The best shape of cluster for the t–J model on the dimerized zigzag ladder at n = 3/4

Spin-½ electrons move on an infinite one-dimensional lattice with sites A and B in each cell, and the operators c are projected so that no site is doubly occupied. Each cell's bonds, with the far end's cell offset in brackets, are of three types:
  α (strong): A–B, with t = 1, J = 0.5
  β (weak): B–A(1), with t = 0.8, J = 0.32
  γ (second neighbours): A–A(1), B–B(1), with t = −0.5, J = 0.12
Each site has four bonds.

  H = Σ_bonds [−t T_ij + J(S_i·S_j − (1/4) n_i n_j)],

with T_ij = Σ_σ (c†_iσ c_jσ + h.c.), n_i = n_i↑ + n_i↓ and S_i the spin at i. There are n = 3/4 electrons per site, or 3/2 per cell, and e is the ground-state energy per site.

Which of these clusters of eight sites gives the highest lower bound on e? Sites are named by position, so B1 is site B of cell 1.
  (a) A0 B0 B1 B2 B3 B4 B5 A6
  (b) A0 B0 B1 B2 B3 A4 A5 A6
  (c) A0 B0 A1 A2 A3 B3 B4 B5
  (d) A0 A1 A2 B2 A3 B3 B4 B5
  (e) A0 B0 B1 A2 B2 A3 B3 B4
  (f) A0 B0 B1 A2 B2 A3 B3 A4
  (g) A0 B0 A1 B1 A2 B2 A3 A4
  (h) B0 A1 B1 A2 B2 A3 B3 A4
  (i) A0 B0 A1 B1 A2 B2 A3 B3

Bounds are rounded outwards (lower ones down, upper ones up). Gaps come from the printed numbers.

Averaging a ground state over the lattice's symmetries keeps its energy and gives equivalent terms equal means. All sites are equivalent. So if a cluster operator h has the same total coefficient, for each type of term, as one cell of H − μ Σ n_i, then 2e − 1.5μ = ⟨h⟩, which is at least the lowest level λ of h over all sectors of particle number and Sᶻ. Each bound has its own best μ, and a cluster's means refer to a mixture of the lowest states of h with the right density. A cell has one α bond, one β bond and two γ bonds, so with the sites numbered as listed, equal weights are:
cluster | bonds | shape | weight of a bond (α, β, γ) | of a site
(a) | α 12, β 78, γ 23 34 45 56 67 | path | 1, 1, 2/5 | 1/4
(b) | α 12, β 56, γ 23 34 45 67 78 | path | 1, 1, 2/5 | 1/4
(c) | α 12 56, β 23, γ 13 34 45 67 78 | triangle, five dangling sites | 1/2, 1, 2/5 | 1/4
(d) | α 34 56, β 45, γ 12 23 35 46 67 78 | two triangles, four dangling sites | 1/2, 1, 1/3 | 1/4
(e) | α 12 45 67, β 34 56, γ 23 35 46 57 78 | three triangles, three dangling sites | 1/3, 1/2, 2/5 | 1/4
(f) | α 12 45 67, β 34 56 78, γ 23 35 46 57 68 | four triangles, two dangling sites | 1/3, 1/3, 2/5 | 1/4
(g) | α 12 34 56, β 23 45 67, γ 13 24 35 46 57 78 | five triangles, one dangling site | 1/3, 1/3, 1/3 | 1/4
(h) | α 23 45 67, β 12 34 56 78, γ 13 24 35 46 57 68 | six triangles | 1/3, 1/4, 1/3 | 1/4
(i) | α 12 34 56 78, β 23 45 67, γ 13 24 35 46 57 68 | six triangles | 1/4, 1/3, 1/3 | 1/4

Upper bounds come from trial states. Uncorrelated sites, filled at random, have energy about −0.0745. A Fermi sea with one fixed spin direction on each site (a net spin of 0.38 per site) gives e ≤ −0.5649. Matrix-product states of bond dimension 16, 40 and 100 give e ≤ −0.5958, −0.5976 and −0.5979. A gap is the distance from a lower bound to −0.5979, relative to the energy −0.0745 + 0.5979 = 0.5234 gained over the uncorrelated sites.

Each bound is at its best μ. N lists the particle numbers in one optimal mixture, with uncertified probabilities.
cluster | equal weights | optimized weights | gap | N | seconds
(a) | −1.0067 | −0.9149 | 61% | 6 | 0.7
(b) | −1.0147 | −0.9004 | 58% | 6 | 1
(c) | −0.8780 | −0.7245 | 24% | 5 (0.063), 6 (0.873), 7 (0.064) | 6
(d) | −0.7818 | −0.6961 | 19% | 5 (0.084), 6 (0.829), 7 (0.086), others (0.001) | 1
(e) | −0.7327 | −0.6439 | 8.8% | 5 (0.01), 6 (0.98), 7 (0.01) | 6
(f) | −0.7011 | −0.6325 | 6.6% | 5 (0.054), 6 (0.892), 7 (0.054) | 5
(g) | −0.6802 | −0.6231 | 4.8% | 5 (0.066), 6 (0.868), 7 (0.066) | 4
(h) | −0.6588 | −0.6183 | 3.9% | 6 | 1
(i) | −0.6518 | −0.6198 | 4.2% | 6 | 1

Cluster (h) is best after optimization, while with equal weights (i) is best. Here a cluster with more bonds always gives the better optimized bound. Reweighting helps (c) most, by 0.1535.

The weights of (a), at μ = 1.5, round to
  h = −T_12 − 0.8 T_78 + 0.23 T_23 + 0.2 T_34 + 0.23 T_45 + 0.17 T_56 + 0.17 T_67 + 0.5 S_1·S_2 + 0.32 S_7·S_8 + 0.09 S_2·S_3 + 0.07 S_3·S_4 − 0.02 S_4·S_5 + 0.05 S_5·S_6 + 0.05 S_6·S_7 − 0.125 n_1 n_2 − 0.08 n_7 n_8 − 0.19 n_2 n_3 + 0.14 n_3 n_4 + 0.14 n_5 n_6 − 0.15 n_6 n_7 − 0.48 n_1 − 0.44 n_2 − 0.2 n_3 − 0.4 n_4 − 0.39 n_5 − 0.2 n_6 − 0.43 n_7 − 0.46 n_8.
With 0, 1, 2, … electrons the lowest levels are about 0.00, −1.48, −2.74, −3.45, −3.89, −4.059, −4.080, −4.048, −3.97. The proved minimum gives e ≥ [−4.0801 + 1.5 × 1.5]/2 ≥ −0.9151. A separate certificate, not shown, has less rounded coefficients, and its own minimum over all particle numbers gives −0.9149.

The weights of (i), at μ = 0.87, round to
  h = −0.24(T_12 + T_78)/2 − 0.76(T_34 + T_56)/2 − 0.41(T_23 + T_67)/2 − 0.39 T_45 + 0.14(T_13 + T_68)/2 + 0.42(T_24 + T_57)/2 + 0.44(T_35 + T_46)/2 + 0.02(S_1·S_2 + S_7·S_8)/2 + 0.48(S_3·S_4 + S_5·S_6)/2 + 0.19(S_2·S_3 + S_6·S_7)/2 + 0.13 S_4·S_5 + 0.05(S_1·S_3 + S_6·S_8)/2 + 0.09(S_2·S_4 + S_5·S_7)/2 + 0.1(S_3·S_5 + S_4·S_6)/2 − 0.38(n_1 n_2 + n_7 n_8)/2 + 0.255(n_3 n_4 + n_5 n_6)/2 − 0.16(n_2 n_3 + n_6 n_7)/2 + 0.08 n_4 n_5 − 0.17(n_1 n_3 + n_6 n_8)/2 − 0.03(n_2 n_4 + n_5 n_7)/2 + 0.14(n_3 n_5 + n_4 n_6)/2 + 0.35(n_1 + n_8)/2 + 0.11(n_2 + n_7)/2 − 0.77(n_3 + n_6)/2 − 1.43(n_4 + n_5)/2.
The levels are about 0.00, −1.16, −2.01, −2.33, −2.49, −2.536, −2.545, −2.527, −2.38. The proved minimum gives e ≥ [−2.5448 + 0.87 × 1.5]/2 = −0.6199. A separate certificate with less rounded coefficients gives −0.6198.

For (h), at μ = 0.83, h is the sum over rows of the coefficient times the average of the operators.
operators | equal share | mean at equal shares (uncertified) | optimized coefficient, rounded
T_ij on α bonds, total −1:
  T_23, T_67 | 2/3 | 0.66 | −0.59
  T_45 | 1/3 | 0.20 | −0.41
T_ij on β bonds, total −0.8:
  T_12, T_78 | 1/2 | 0.44 | −0.24
  T_34, T_56 | 1/2 | 0.33 | −0.56
T_ij on γ bonds, total 1:
  T_13, T_68 | 1/3 | −0.42 | 0.19
  T_24, T_57 | 1/3 | −0.38 | 0.4
  T_35, T_46 | 1/3 | −0.19 | 0.41
S_i·S_j on α bonds, total 0.5:
  S_2·S_3, S_6·S_7 | 2/3 | 0.01 | 0.32
  S_4·S_5 | 1/3 | −0.38 | 0.18
n_i n_j on α bonds, total −0.125:
  n_2 n_3, n_6 n_7 | 2/3 | 0.33 | −0.39
  n_4 n_5 | 1/3 | 0.67 | 0.265
S_i·S_j on β bonds, total 0.32:
  S_1·S_2, S_7·S_8 | 1/2 | 0.03 | 0.1
  S_3·S_4, S_5·S_6 | 1/2 | 0.07 | 0.22
n_i n_j on β bonds, total −0.08:
  n_1 n_2, n_7 n_8 | 1/2 | 0.51 | −0.12
  n_3 n_4, n_5 n_6 | 1/2 | 0.51 | 0.04
S_i·S_j on γ bonds, total 0.24:
  S_1·S_3, S_6·S_8 | 1/3 | 0.10 | 0.08
  S_2·S_4, S_5·S_7 | 1/3 | 0.06 | 0.11
  S_3·S_5, S_4·S_6 | 1/3 | −0.13 | 0.05
n_i n_j on γ bonds, total −0.06:
  n_1 n_3, n_6 n_8 | 1/3 | 0.52 | −0.13
  n_2 n_4, n_5 n_7 | 1/3 | 0.51 | −0.12
  n_3 n_5, n_4 n_6 | 1/3 | 0.53 | 0.19
n_i, total −1.66:
  n_1, n_8 | 1/4 | 0.85 | 0.14
  n_2, n_7 | 1/4 | 0.66 | 0.1
  n_3, n_6 | 1/4 | 0.67 | −0.39
  n_4, n_5 | 1/4 | 0.83 | −1.51
The levels are about 0.00, −1.20, −1.79, −2.13, −2.38, −2.475, −2.482, −2.460, −2.30. The proved minimum gives e ≥ [−2.4818 + 0.83 × 1.5]/2 = −0.6184. A separate certificate with less rounded coefficients gives −0.6183. Equal weights let ⟨T_23⟩ exceed ⟨T_45⟩ by 0.46, and the optimum brings both to about 0.44.

The gap 0.0204 of (h) splits among the terms of H by the difference of their uncertified means:
term | coefficient per site | mean in the bound | in the best trial state | part of the gap
T_ij on α bonds | −0.5 | 0.4352 | 0.4058 | 0.015
T_ij on β bonds | −0.4 | 0.4003 | 0.3948 | 0.002
T_ij on γ bonds | 0.5 | −0.2999 | −0.2652 | 0.017
S_i·S_j on α bonds | 0.25 | −0.0952 | −0.1730 | −0.019
S_i·S_j on β bonds | 0.16 | 0.0716 | 0.0622 | −0.002
S_i·S_j on γ bonds | 0.12 | −0.0838 | −0.0239 | 0.007
Three smaller terms, not listed, make up −0.0002.

Two shapes can share H, each adding its own λ. Pairing (h) with (a), (b), (c), (d), (e), (f), (g) or (i) gains nothing at this precision.

Result: −0.6183 ≤ e ≤ −0.5979, a gap of 3.9%. The lower bound comes from the separate certificate for cluster (h). The best mean-field energy found, −0.5649, is too high by 0.0330 to 0.0534.

With J tripled, the optimized bounds become (a) −1.3974, (b) −1.3747, (c) −0.9952, (d) −0.9470, (e) −0.9051, (f) −0.8961, (g) −0.8893, (h) −0.8862 and (i) −0.8869, so the lead is unchanged.